Lower bounds from smaller clusters, for p μ⁺ K⁻ μ⁻

Four point charges move in continuous three-dimensional space, with H = Σ pᵢ²/2mᵢ + Σᵢ<ⱼ qᵢqⱼ/rᵢⱼ and ħ = 1. Particles 1 to 4 are p, K⁻, μ⁺, μ⁻, with charges +1, −1, +1, −1 and masses 8.88, 4.672, 1, 1 in muon masses, so that energies are in muonic hartree. Only Coulomb forces act, and nothing decays. E is the bottom of the spectrum, at zero total momentum. Labels such as 12 name groups of particles. Bound E by splitting H.

Bounds are rounded outwards (lower ones down, upper ones up), with each ν in the sums over pairs rounded down. Gaps, and percentages of them, come from the printed numbers.

If H is split into pieces, E is at least the sum of their ground energies. An attraction −g/r with kinetic energy νk²/2, where the momentum k is conjugate to the separation, has the ground energy −g²/(2ν). An isolated pair has ν = 1/mᵢ + 1/mⱼ:
attracting pairs | g | ν | energy alone
12 | 1 | 1/8.88 + 1/4.672 | −1.531
14 | 1 | 1/8.88 + 1 | −0.4494
23 | 1 | 1/4.672 + 1 | −0.4118
34 | 1 | 2 | −0.25

Drop the repulsions (13, 24) and divide each particle's kinetic energy equally among its attractions. Rounded down, the pairs get ν₁₂ = 0.1633; ν₁₄ = 0.5563; ν₂₃ = 0.6070; ν₃₄ = 1, so E ≥ −½[1/0.1633 + 1/0.5563 + 1/0.6070 + 1/1] ≥ −5.2844. Better, particle 1 gives all to 12; 2 gives all to 12; 3 gives 0.67 to 23 and 0.33 to 34; 4 gives 0.67 to 14 and 0.33 to 34. Then ν₁₂ = 0.3266; ν₁₄ = ν₂₃ = 0.67; ν₃₄ = 0.66, and E ≥ −½[1/0.3266 + 2 × 1/0.67 + 1/0.66] ≥ −3.7811.

At zero total momentum p₁ can be eliminated, and any combination Σcₙpₙ with cⱼ − cᵢ = 1 (and c₁ = 0) is conjugate to the separation of i and j. A semidefinite program picks
k₁₂ = p₂ + 0.479p₃ + 0.297p₄, ν₁₂ = 0.319
k₁₄ = 0.046p₂ + 0.231p₃ + p₄, ν₁₄ = 0.817
k₂₃ = −0.075p₂ + 0.925p₃ + 0.175p₄, ν₂₃ = 0.841
k₃₄ = −0.017p₂ − 0.517p₃ + 0.483p₄, ν₃₄ = 1.031
To three decimals, Σνk² is 0.326p₂² + 1.112p₃² + 1.111p₄² + 0.224p₂·p₃ + 0.226p₂·p₄ + 0.226p₃·p₄, and twice the kinetic energy is 0.327p₂² + 1.113p₃² + 1.113p₄² + 0.225p₂·p₃ + 0.225p₂·p₄ + 0.225p₃·p₄. Unrounded, the latter minus the former is positive semidefinite. So E ≥ −½[1/0.319 + 1/0.817 + 1/0.841 + 1/1.031] ≥ −3.2589.

A triple can also keep part of a repulsion. Each takes a positive part of the kinetic form, which fixes its three ν (rounded here, with their shares of the isolated values; the rest of each is spent in triples that lack that pair). Its energy is at least inf (hφ)/φ for its Hamiltonian h and any φ > 0 (Barta). Here log φ is a polynomial of 255 terms in compactified distances, and Bernstein expansions verify the infimum. With optimized shares:
124: potential −0.51/r₁₂ − 0.86/r₁₄ + 0.84/r₂₄, with ν₁₂ = 0.1663 (51%), ν₁₄ = 0.4730 (43%), ν₂₄ = 0.2815 (23%). Its pair 12 alone would have −0.7820, and the triple is above −0.78719.
123: potential −0.49/r₁₂ − 0.86/r₂₃ + 0.85/r₁₃, with ν₁₂ = 0.1603 (49%), ν₂₃ = 0.4938 (41%), ν₁₃ = 0.1902 (17%). Its pair 23 alone would have −0.7489, and the triple is above −0.75398.
234: potential −0.14/r₂₃ − 0.49/r₃₄ + 0.16/r₂₄, with ν₂₃ = 0.3512 (29%), ν₃₄ = 0.9744 (49%), ν₂₄ = 0.1581 (13%). Its pair 34 alone would have −0.1232, and the triple is above −0.12481.
134: potential −0.14/r₁₄ − 0.51/r₃₄ + 0.15/r₁₃, with ν₁₄ = 0.3673 (33%), ν₃₄ = 1.0054 (50%), ν₁₃ = 0.1909 (17%). Its pair 34 alone would have −0.1294, and the triple is above −0.13016.
So E ≥ −0.78719 − 0.75398 − 0.12481 − 0.13016 ≥ −1.7962.

Alternatively, keep all six forces. At each distance R of its nuclei, a hydrogen molecule's electrons lie above the clamped curve W(R), which includes 1/R and is bounded below separately. Let −ε(s) be the resulting lower bound on the nuclear motion sk²/2 + W, so that ε(0) = 1.1746. Let 2 and 4 play the molecule's electrons, with an inverse mass of at least a = 0.214, and keep only the relative motion of 1 and 3, whose inverse masses, rounded down, add up to ν = 1.1126. Scaling gives s = ν/a ≥ 5.1, and E ≥ −ε/a = −1.0118/0.214 ≥ −4.7281. Better, give a share θ of the whole potential to this molecule, with a = 0.214, and the rest to a second, of opposite charges, in which 1 and 3 play the electrons, with inverse mass b = 0.1126. What is left lets the nuclei vibrate with s = (1.1126 − 2b)/a ≥ 4.1 and (1.214 − 2a)/b ≥ 6.9. So E ≥ −1.0118θ²/a − 1.0118(1 − θ)²/b, whose maximum, near θ = 0.655, is at least −3.0980. The value ε = 1.0118 isn't set by the well, but is all that is proved about W beyond R = 170.

From above, the separately calculated fragments 12 + 34 give E ≤ −1.7806, which 200 correlated Gaussians don't improve. Relative to that energy:
pieces | E ≥ | gap | seconds
pairs, equal shares | −5.2844 | 197% | –
pairs, tuned shares | −3.7811 | 112% | –
pairs, mixed momenta | −3.2589 | 83% | 0.05
triples | −1.7962 | 0.88% | 100
one hydrogen molecule | −4.7281 | 166% | –
two hydrogen molecules | −3.0980 | 74% | –
Thus −1.7962 ≤ E ≤ −1.7806, from the row for triples. Triples close 99% of the gap that pairs leave.

The rest is uncertified. The triples' own trial energies add up to −1.7837, so up to about 80% of their gap comes from bounding them, and the rest from the splitting. With the repulsions dropped, the best triples would give about −3.19. The last column is the loss, relative to |E|, of the best splitting without that triple and its copies.
triple | loss without it
124 | 19%
123 | 19%
234 | 1.3%
134 | 1.1%